Which solvable potential comes closest to a Gaussian shell?

In the continuum in three dimensions, H = −∇² + V(r) (ħ = 1, mass ½), with V(r) = −40e^(−(r − 2)²). With n radial nodes, bound the levels (n = 2, ℓ = 1), (n = 0, ℓ = 4), (n = 0, ℓ = 6) and (n = 3, ℓ = 0) by pointwise comparison with solvable potentials. Errors, in brackets, are relative to the binding energy.

Bounds are rounded outwards (lower ones down, upper ones up). Errors and the gap come from the printed numbers.

Let U be V plus the centrifugal term. If U − W ≥ c everywhere, min–max puts each level above c plus W's level, and U − W ≤ c puts it below. Each c is proved in interval arithmetic, for rounded parameters. Only some of the forms tried are listed. On each side the last is the best, leaving aside any that barely improves on a simpler one. Errors are measured from the middle of the node count's interval.

For n = 2, ℓ = 1, U = −40e^(−(r − 2)²) + 2/r², and a validated node count gives −12.77 < E < −12.76.
- The Morse form, W = α²b²(e^(−2α(r − s)) − 2e^(−α(r − s))), has the level −α²(b − n − ½)² if b > n + ½, on the whole line, which only lowers it. With α = 0.6, s = 1.63 and b = 10.7: W = 41.2164[e^(−1.2(r − 1.63)) − 2e^(−0.6(r − 1.63))] and U − W ≥ −0.45, tightest at r ≈ 0.32, 2.1 and ∞. Adding −(0.6·8.2)² ≈ −24.21 gives E ≥ −24.7 (93%).
- The Kratzer form, W = s(s − 1)/r² − b/r, has the level −b²/(2n + 2s)². With s = 23.5 and b = 572: W = 528.75/r² − 572/r and U − W ≤ 117.85, tightest at r ≈ 1.6 and 3.2. Adding −(572/51)² ≈ −125.79 gives E ≤ −7.9 (38%).
- The pseudoharmonic form, W = s(s − 1)/r² + b²r², has the level b(4n + 2s + 1). With s = 9.64 and b = 2.54: W = 83.2896/r² + 6.4516r² and U − W ≤ −81.69, tightest at r ≈ 1.5 and 2.9. Adding 2.54·28.28 ≈ 71.83 gives E ≤ −9.8 (23%).
The gap is 117%. This is how far the two best curves lie from U:
r | 0.85 | 1.2 | 2.1 | 2.9 | 3.3
probability inside r | 2% | 16% | 52% | 84% | 98%
Morse, below | 19.1 | 18.4 | 0.03 | 12.4 | 18.0
pseudoharmonic, above | 46.1 | 5.1 | 4.8 | 0.03 | 3.4

For n = 0, ℓ = 4, U = −40e^(−(r − 2)²) + 20/r², and a validated node count gives −28.922 < E < −28.921.
- Coulomb, with s = 5 and b = 24.4: W = 20/r² − 24.4/r and U − W ≥ −28.02, tightest at r ≈ 2.1. Adding −(24.4/10)² ≈ −5.95 gives E ≥ −34.0 (18%).
- Morse, with α = 0.67, s = 2 and b = 8.84: W = 35.07955984[e^(−1.34(r − 2)) − 2e^(−0.67(r − 2))] and U − W ≥ −0.14, tightest at r ≈ 0.63, 2.1 and ∞. Adding −(0.67·8.34)² ≈ −31.22 gives E ≥ −31.4 (8.6%).
- Kratzer, with s = 30.7 and b = 897: W = 911.79/r² − 897/r and U − W ≤ 185.58, tightest at r ≈ 2.0 and 2.8. Adding −(897/61.4)² ≈ −213.43 gives E ≤ −27.8 (3.9%).
- Pseudoharmonic, with s = 14.1 and b = 3.24: W = 184.71/r² + 10.4976r² and U − W ≤ −123.113, tightest at r ≈ 1.9 and 2.5. Adding 3.24·29.2 ≈ 94.608 gives E ≤ −28.50 (1.5%).
- The trigonometric Rosen–Morse form, W = s(s − 1)α²/sin²(αr) − bα cot(αr), has the level −b²/(2n + 2s)² + α²(n + s)² inside a wall at π/α. With α = 0.67, s = 13.8 and b = 46.7: W = 79.293696/sin²(0.67r) − 31.289 cot(0.67r) and U − W ≤ −111.166, tightest at r ≈ 1.8 and 2.4. Adding 9.246² − (46.7/27.6)² ≈ 82.626 gives E ≤ −28.54 (1.3%).

For n = 0, ℓ = 6, U = −40e^(−(r − 2)²) + 42/r², and a validated node count gives −23.719 < E < −23.718.
- Coulomb, with s = 7 and b = 46.2: W = 42/r² − 46.2/r and U − W ≥ −17.64, tightest at r ≈ 2.1. Adding −(46.2/14)² ≈ −10.89 gives E ≥ −28.6 (21%).
- Morse, with α = 0.79, s = 2.05 and b = 6.92: W = 29.88590224[e^(−1.58(r − 2.05)) − 2e^(−0.79(r − 2.05))] and U − W ≥ −0.32, tightest at r ≈ 0.71 and 2.2. Adding −(0.79·6.42)² ≈ −25.72 gives E ≥ −26.1 (10%).
- Kratzer, with s = 32.1 and b = 952: W = 998.31/r² − 952/r and U − W ≤ 196.939, tightest at r ≈ 2.0 and 2.8. Adding −(952/64.2)² ≈ −219.889 gives E ≤ −22.95 (3.2%).
- Trigonometric Rosen–Morse, with α = 0.6, s = 16.6 and b = 97.8: W = 93.2256/sin²(0.6r) − 58.68 cot(0.6r) and U − W ≤ −113.905, tightest at r ≈ 1.9 and 2.4. Adding 9.96² − (97.8/33.2)² ≈ 90.524 gives E ≤ −23.38 (1.4%).
- Pseudoharmonic, with s = 14.9 and b = 3.24: W = 207.11/r² + 10.4976r² and U − W ≤ −123.178, tightest at r ≈ 2.5. Adding 3.24·30.8 ≈ 99.792 gives E ≤ −23.38 (1.4%).

For n = 3, ℓ = 0, U = −40e^(−(r − 2)²), and a validated node count gives −6.118 < E < −6.117.
- The search found no useful lower bound of this kind.
- The Pöschl–Teller form, W = α²s(s − 1)/sinh²(αr) − α²b(b + 1) sech²(αr), has the level −α²(b − s − 2n)² if b > s + 2n. With α = 0.12, s = 7.67 and b = 159: W = 0.73668816/sinh²(0.12r) − 366.336 sech²(0.12r) and U − W ≤ 303.036, tightest at r ≈ 1.3 and 3.1. Adding −(0.12·145.33)² ≈ −304.140 gives E ≤ −1.10 (82%).

By these comparisons, the step from (n = 0, ℓ = 6) up to (n = 2, ℓ = 1) is between −2 and 17, which leaves their order open.